Casimir bounds for Fe₇Gd₂ as an open chain of 9

Sites 1, 3…7, 9 are Fe³⁺ (s = 5/2); sites 2, 8 are Gd³⁺ (s = 7/2). H = Σ J Sᵢ·Sⱼ over 8 bonds (model values, cm⁻¹):
J = 30 on 3–4, 6–7
J = 10 on 4–5, 5–6
J = 2 on 2–3, 7–8
J = −1 on 1–2, 8–9
Bound E₀, the lowest of its 1.8×10⁷ energies, by splitting H into solvable pieces.

Bounds are rounded outwards (lower ones down, upper ones up). Gaps, the slack and its shares come from the printed numbers.

If H is a sum of pieces, E₀ is at least the sum of their lowest eigenvalues. S(A) sums the spins on the sites A, so S(A)² = Σ s(s+1) + 2Σ Sᵢ·Sⱼ. Two such spins of sizes a and b, coupled to c (written a ⊗ b → c), have S(A)·S(B) = [c(c+1) − a(a+1) − b(b+1)]/2. Images are under (1 9)(2 8)(3 7)(4 6).

Minimizing each bond, E₀ ≥ −2×(5/2)×(7/2) − 2×2×(5/2)×(7/2 + 1) − 2×30×(5/2)×(5/2 + 1) − 2×10×(5/2)×(5/2 + 1) = −762.5. That would need S₃·S(2,4) = −11.25 − 8.75 = −20, below its minimum −17.5.

A star is a site with some of its neighbours. A linear program shares the couplings among stars:
  2 S₃·S(2,4) ≥ −2×(5/2)×(6 + 1) = −35; likewise S₇·S(6,8)
  10 S₄·S(3,5) ≥ −10×(5/2)×(5 + 1) = −150; likewise S₆·S(5,7)
  −S₁·S₂ ≥ −(5/2)×(7/2) = −8.75; likewise S₈·S₉
  18 S₃·S₄ ≥ −18×(5/2)×(5/2 + 1) = −157.5; likewise S₆·S₇
Pairs in several pieces get their full J: 18 + 10 + 2 = 30 on 3–4 (and pairs equivalent by symmetry). So E₀ ≥ −2×35 − 2×150 − 2×8.75 − 2×157.5 = −702.5.

Any state's mean energy bounds E₀ from above. A collinear state with 3, 5, 7 down satisfies every bond and gives −2×187.5 − 2×62.5 − 2×17.5 − 2×8.75 = −552.5. In a coupled state Sᵢ acts as gᵢS(A) (projection theorem), with g = 1 at first. Joining A to B adds the energy K times the product S(A)·S(B), where K = Σ J gᵢgⱼ over the bonds between them:
  Align S(1,9) to 5: g = 1/2.
  Align S(2,8) to 7: g = 1/2.
  Align S(3,5) to 5: g = 1/2.
  S(3,5) with S₄, 5 ⊗ 5/2 → 5/2: product (8.75 − 30 − 8.75)/2 = −15, K = 30×(1/2) + 10×(1/2) = 20, energy −300; g scales by (30 − 15)/8.75 = 12/7 and −5/7.
  S(3,4,5) with S₇, 5/2 ⊗ 5/2 → 5: product (30 − 8.75 − 8.75)/2 = 6.25, K = 0, energy 0; g scales by 1/2 and 1/2.
  S(3,4,5,7) with S₆, 5 ⊗ 5/2 → 5/2: product (8.75 − 30 − 8.75)/2 = −15, K = 10×(3/7) + 30×(1/2) = 135/7, energy −2025/7; g scales by (30 − 15)/8.75 = 12/7 and −5/7.
  S(2,8) with S(3…7), 7 ⊗ 5/2 → 9/2: product (24.75 − 56 − 8.75)/2 = −20, K = 2×(1/2)×(36/49) + 2×(1/2)×(6/7) = 78/49, energy −1560/49; g scales by (56 − 20)/24.75 = 16/11 and −5/11.
  S(1,9) with S(2…8), 5 ⊗ 9/2 → 19/2: product (99.75 − 30 − 24.75)/2 = 22.5, K = −2×1×(1/2)×(8/11) = −8/11, energy −180/11.
So E₀ ≤ −300 − 2025/7 − 1560/49 − 180/11 < −637.48, with S = 19/2.

method | certified E₀ | relative gap to −661.42
8 bonds | ≥ −762.50 | 15%
+ 7 stars | ≥ −702.50 | 6.2%
+ mixtures of S(A)², S(B)², S(A)·S(B) (0.6 s) | ≥ −702.50 | 6.2%
SDP, ⟨O†O⟩ ≥ 0 for O linear in the spins (20 moments, <0.1 s) | ≥ −770.44 | 16%
SDP, O quadratic (366 moments, 0.2 s) | ≥ −662.85 | 0.22%
collinear | ≤ −552.50 | 16%
coupled | ≤ −637.48 | 3.6%
matrix-product state (80 multiplets kept, S = 19/2, 2 s) | ≤ −661.42 | 0

Uncertified ⟨Sᵢ·Sⱼ⟩, averaged over images, in the matrix-product state (coupled state in brackets): 8.57 (8.18) on 1–2, −7.91 (−7.96) on 2–3, −8.09 (−7.50) on 3–4, −6.37 (−6.96) on 4–5. The last split's slack, −661.42 + 702.5 = 41.08, divides among its pieces by how far their means in that state (from unrounded correlations) exceed their minima:
piece | mean | minimum | share with images
18 S₃·S₄ | −145.6 | −157.5 | 58%
10 S₄·S(3,5) | −144.56 | −150 | 26%
2 S₃·S(2,4) | −32.0 | −35 | 15%
−S₁·S₂ | −8.57 | −8.75 | 1%